The scattering parameter of the tail 1/r⁷ outside a hard core in two dimensions, |m| = 1, bounded by its Born series

In the continuum in two dimensions, H = −∇² + g v(r) (ħ = 1, mass ½), with v(r) = 1/r⁷ outside a hard core at r = 1, where the wavefunction vanishes. At zero energy and |m| = 1 the radial function R approaches r − a/r. How tightly do N Born terms confine a at g = −33 and g = 600, and what changes with |m| = 2?

Bounds are rounded outwards (lower ones down, upper ones up), as is the limit on the eigenvalues x, but coefficients in formulas go to the nearest. Percentages, except shares of μ, come from the printed numbers.

Expand r R = Σ(−g)ⁿfₙ from the free solution f₀ = r² − 1. Later orders are bounded and solve −fₙ₊₁″ + fₙ₊₁′/r = v fₙ with fₙ₊₁(1) = 0. Then a = 1 + m₀g − m₁g² + m₂g³ − …, with mₙ = fₙ₊₁(∞).

v f₀ = 1/r⁵ − 1/r⁷
f₁ = 4/105 − 1/(15r³) + 1/(35r⁵)
m₀ = 4/105 ≈ 0.03809524
v f₁ = 4/(105r⁷) − 1/(15r¹⁰) + 1/(35r¹²)
f₂ = 29/58800 − 4/(3675r⁵) + 1/(1200r⁸) − 1/(4200r¹⁰)
m₁ = 29/58800 ≈ 0.0004931973
v f₂ = 29/(58800r⁷) − 4/(3675r¹²) + 1/(1200r¹⁵) − 1/(4200r¹⁷)
f₃ = 713/85278375 − 29/(2058000r⁵) + 1/(110250r¹⁰) − 1/(234000r¹³) + 1/(1071000r¹⁵)
m₂ = 713/85278375 ≈ 8.360853×10⁻⁶
m₃ ≈ 1.472746×10⁻⁷, m₄ ≈ 2.614329×10⁻⁹, m₅ ≈ 4.648818×10⁻¹¹, m₆ ≈ 8.269880×10⁻¹³

These are moments of a positive measure μ on the eigenvalues x of the Birman–Schwinger kernel K = √v (−∇²)⁻¹ √v, and a − 1 = ∫ g dμ/(1 + gx). Here Tr K = 1/35 ≈ 0.028571 and Tr K² = 1/2940 ≈ 0.00034014, which exceeds each x², so 0 < x < 1/54. For g > −54, Jensen's inequality for dμ shows that 1 + (4g/105)/(1 + 29g/2240) is below a for repulsion and above it for attraction. For x dμ it gives a ≤ 1 + 4g/105 − (29g²/58800)/(1 + 11408g/672945). For (1 − 54x)dμ, whose mean is (m₁ − 54m₂)/(m₀ − 54m₁) = 18971/5213390, it gives a ≥ 1 + 0.0142658g/(1 + 18971g/5213390) + 0.0238294g/(1 + g/54). With m₀m₂ − m₁² = 503/6683040000, m₀m₃ − m₁m₂ = 269/180911981250 and m₁m₃ − m₂² ≈ 2.7316×10⁻¹², the two-point Gauss rule sharpens the first formula to 1 + (4g/105 + 0.000259398g²)/(1 + 34432g/1742895 + 0.0000362925g²). Decimals are shown rounded, while these formulas, the Born sums and the bounds use unrounded ones. The tables use such rules for N moments, fixing nodes at the ends of the range as needed (Radau, Lobatto), and gaps are relative to a − 1 as found by direct integration.

At g = −33 the sector has no bound state, since 33 < 54:
N | Born sum | lower | upper | gap
1 | −0.2571 | −2.24 | −0.25 | 79%
2 | −0.7942 | −1.64 | −1.19 | 18%
3 | −1.095 | −1.558 | −1.476 | 3.3%
4 | −1.269 | −1.533 | −1.5146 | 0.73%
5 | −1.372 | −1.5196 | −1.51696 | 0.10%
6 | −1.432 | −1.51721 | −1.5170640 | 0.0058%
Direct integration (uncertified) gives −1.5170668, so the four-term sum misses by 9.9% and the Gauss rule by 0.098%.

At g = 600 the series diverges, its radius being below m₀/m₁ ≈ 77.24:
N | Born sum | lower | upper | gap
1 | 23.86 | 2.88 | 23.9 | 422%
2 | −153.7 | 3.60 | 9.20 | 112%
3 | 1652 | 4.86 | 7.97 | 62%
4 | −17430 | 5.48 | 7.20 | 35%
5 | 185900 | 5.57 | 6.18 | 12%
6 | −1983000 | 5.939 | 6.15 | 4.2%
7 | 2.117×10⁷ | 5.945 | 5.995 | 1.0%
Direct integration (uncertified) gives 5.984, so the upper bound has 71% of the slack at N = 4.

With |m| = 2, R approaches r² − a/r², r²R = Σ(−g)ⁿfₙ, f₀ = r⁴ − 1 and −fₙ₊₁″ + 3fₙ₊₁′/r = v fₙ with fₙ₊₁(1) = 0:
v f₀ = 1/r³ − 1/r⁷
f₁ = 8/45 − 1/(5r) + 1/(45r⁵)
m₀ = 8/45 ≈ 0.1777778
v f₁ = 8/(45r⁷) − 1/(5r⁸) + 1/(45r¹²)
f₂ = 11/14175 − 8/(2025r⁵) + 1/(300r⁶) − 1/(6300r¹⁰)
m₁ = 11/14175 ≈ 0.0007760141
v f₂ = 11/(14175r⁷) − 8/(2025r¹²) + 1/(300r¹³) − 1/(6300r¹⁷)
f₃ = 1156/133315875 − 11/(637875r⁵) + 2/(70875r¹⁰) − 1/(49500r¹¹) + 1/(1795500r¹⁵)
m₂ = 1156/133315875 ≈ 8.671135×10⁻⁶
m₃ ≈ 1.065570×10⁻⁷
Now Tr K = 1/45 ≈ 0.022222 and Tr K² = 1/5670 ≈ 0.00017637, so 0 < x < 1/75. For g > −75, 1 + 0.129809g/(1 + 1117g/1062765) + (21915g/456862)/(1 + g/75) ≤ a ≤ 1 + 8g/45 − (11g²/14175)/(1 + 1156g/103455). At g = −33 that is −6.265 ≤ a ≤ −6.205, around the integrated −6.2393, a gap of 0.83% instead of 3.3%. The Gauss rule 1 + (8g/45 + 2827g²/1840860)/(1 + 9119g/701280 + 7.98558×10⁻⁶ g²) gives a ≤ −6.2367. Numerically, the largest x is 1/79.20 instead of 1/56.21, and its share of μ 29% instead of 68%.